Weighted Anderson clusters for a spin-(½, ½, ½, 2) Heisenberg strip with four sites, one triangle and one pentagon per cell

Each cell n ∈ ℤ has spins aₙ, bₙ, cₙ and dₙ of lengths ½, ½, ½ and 2 (ħ = 1), and

H = Σₙ [aₙ·bₙ + aₙ·cₙ + bₙ·cₙ + cₙ·dₙ + cₙ·aₙ₊₁ + dₙ·dₙ₊₁].

Bound the ground-state energy per cell, e, by sharing each coupling among its copies in a finite cluster, equally and then optimally.

Gaps come from the printed, rounded bounds.

If the translates of K add up to H, then e is at least K's lowest level. All bounds are verified and rounded outwards. On the consecutive sites c₁, d₁, a₂, b₂, c₂, d₂ (written c₁…d₂), equal shares give

K = a₂·b₂ + a₂·c₂ + b₂·c₂ + (1/2) (c₁·d₁ + c₂·d₂) + c₁·a₂ + d₁·d₂.

The lowest sectors of K begin at −8.0062 for total spin 0 (6 multiplets), −7.412 for 1 (14), −6.040 for 2 (16) and −4.230 for 3 (15). So e ≥ −8.007.

On b₁…d₂, equal shares give

K = a₂·b₂ + a₂·c₂ + (1/2) (b₁·c₁ + b₂·c₂ + c₁·d₁ + c₂·d₂) + c₁·a₂ + d₁·d₂.

The lowest sectors of K begin at −7.934 for total spin ½ (20 multiplets), −7.376 for 3/2 (30), −6.046 for 5/2 (31) and −4.193 for 7/2 (26). So e ≥ −7.934.

The lowest multiplet has ⟨b₁·c₁⟩ = −0.35 and ⟨b₂·c₂⟩ = −0.07; ⟨c₁·d₁⟩ = −1.09 and ⟨c₂·d₂⟩ = −1.32. To first order, moving part of a positive coupling to a copy with a higher mean raises the level. Optimizing and rounding gives

K = a₂·b₂ + a₂·c₂ + 0.35 b₁·c₁ + 0.65 b₂·c₂ + 0.75 c₁·d₁ + 0.25 c₂·d₂ + c₁·a₂ + d₁·d₂.

The lowest sectors of K begin at −7.886 for total spin ½, −7.524 for 3/2, −6.187 for 5/2 and −4.371 for 7/2. So e ≥ −7.886.

Matrix-product states of bond dimension χ give e ≤ −6.062 (χ = 2), −6.632 (χ = 4), −6.729 (χ = 8), −6.759 (χ = 16), −6.767 (χ = 32) and −6.769 (χ = 48). For 9 of the 14 clusters tried, picked by their results, the table has the lower bound with equal shares, that level's total spin, and the bound with optimized shares. A gap is the distance to −6.769 as a fraction of |e| ≈ 6.769.

cluster | spins | states | equal shares | total spin | gap | optimized | gap | time
c₁…d₂ | 6 | 400 | −8.007 | 0 | 18% | −8 | 18% | 0.04 s
b₁…d₂ | 7 | 800 | −7.934 | ½ | 17% | −7.886 | 17% | 0.05 s
a₁…d₂ | 8 | 1600 | −8.032 | 0 | 19% | −7.884 | 16% | 0.1 s
b₁…a₃ | 8 | 1600 | −8.085 | 0 | 19% | −7.886 | 17% | 0.1 s
c₁…b₃ | 8 | 1600 | −7.961 | 0 | 18% | −7.887 | 17% | 0.1 s
d₁…c₃ | 8 | 1600 | −8.187 | 0 | 21% | −7.949 | 17% | 0.08 s
b₁…b₃ | 9 | 3200 | −7.967 | ½ | 18% | −7.861 | 16% | 0.2 s
c₁…d₃ | 10 | 16000 | −7.136 | 3/2 | 5.4% | −7.042 | 4.0% | 1 s
a₁…c₃ | 11 | 12800 | −7.918 | ½ | 17% | −7.849 | 16% | 1 s

So −7.042 ≤ e ≤ −6.769. The lower bound comes from the row c₁…d₃, whose shares are listed below. On b₁…b₃ optimizing gains 0.106. With the rest kept equal, reweighting aₙ·bₙ alone recovers 13% of the unrounded gain; bₙ·cₙ alone, 95%; cₙ·dₙ alone, 2%; cₙ·aₙ₊₁ alone, 37% (separate gains need not add up).

On c₁…d₃, the rounded shares below, listed from left to right, prove e ≥ −7.042. At the optimum, some state of the lowest level gives all copies of a term one mean. The means are uncertified.

term | copies' means at equal shares | new shares | common mean at the optimum | trial state
aₙ·bₙ | −0.59, −0.56 | 0.37, 0.63 | −0.615 | −0.641
aₙ·cₙ | 0.14, 0.15 | 0.39, 0.61 | 0.153 | 0.137
bₙ·cₙ | −0.25, −0.27 | 0.67, 0.33 | −0.225 | −0.191
cₙ·dₙ | −1.25, −0.93, −1.35 | 0.08, 0.86, 0.06 | −1.218 | −1.212
cₙ·aₙ₊₁ | −0.34, −0.40 | 0.1, 0.9 | −0.297 | −0.278
dₙ·dₙ₊₁ | −4.91, −4.90 | 0.5, 0.5 | −4.839 | −4.585

With coupling J on dₙ·dₙ₊₁, the cluster b₁…d₂ has these rounded best shares. The upper bounds use χ ≤ 16.

J | equal-share bound | shares of bₙ·cₙ | cₙ·dₙ | e ≥ | e ≤
0.25 | −3.800 | 0.3, 0.7 | 0.9, 0.1 | −3.713 | −3.401
0.5 | −5.157 | 0.3, 0.7 | 0.8, 0.2 | −5.088 | −4.498
1.5 | −10.779 | 0.4, 0.6 | 0.7, 0.3 | −10.742 | −9.065
2 | −13.678 | 0.4, 0.6 | 0.6, 0.4 | −13.642 | −11.394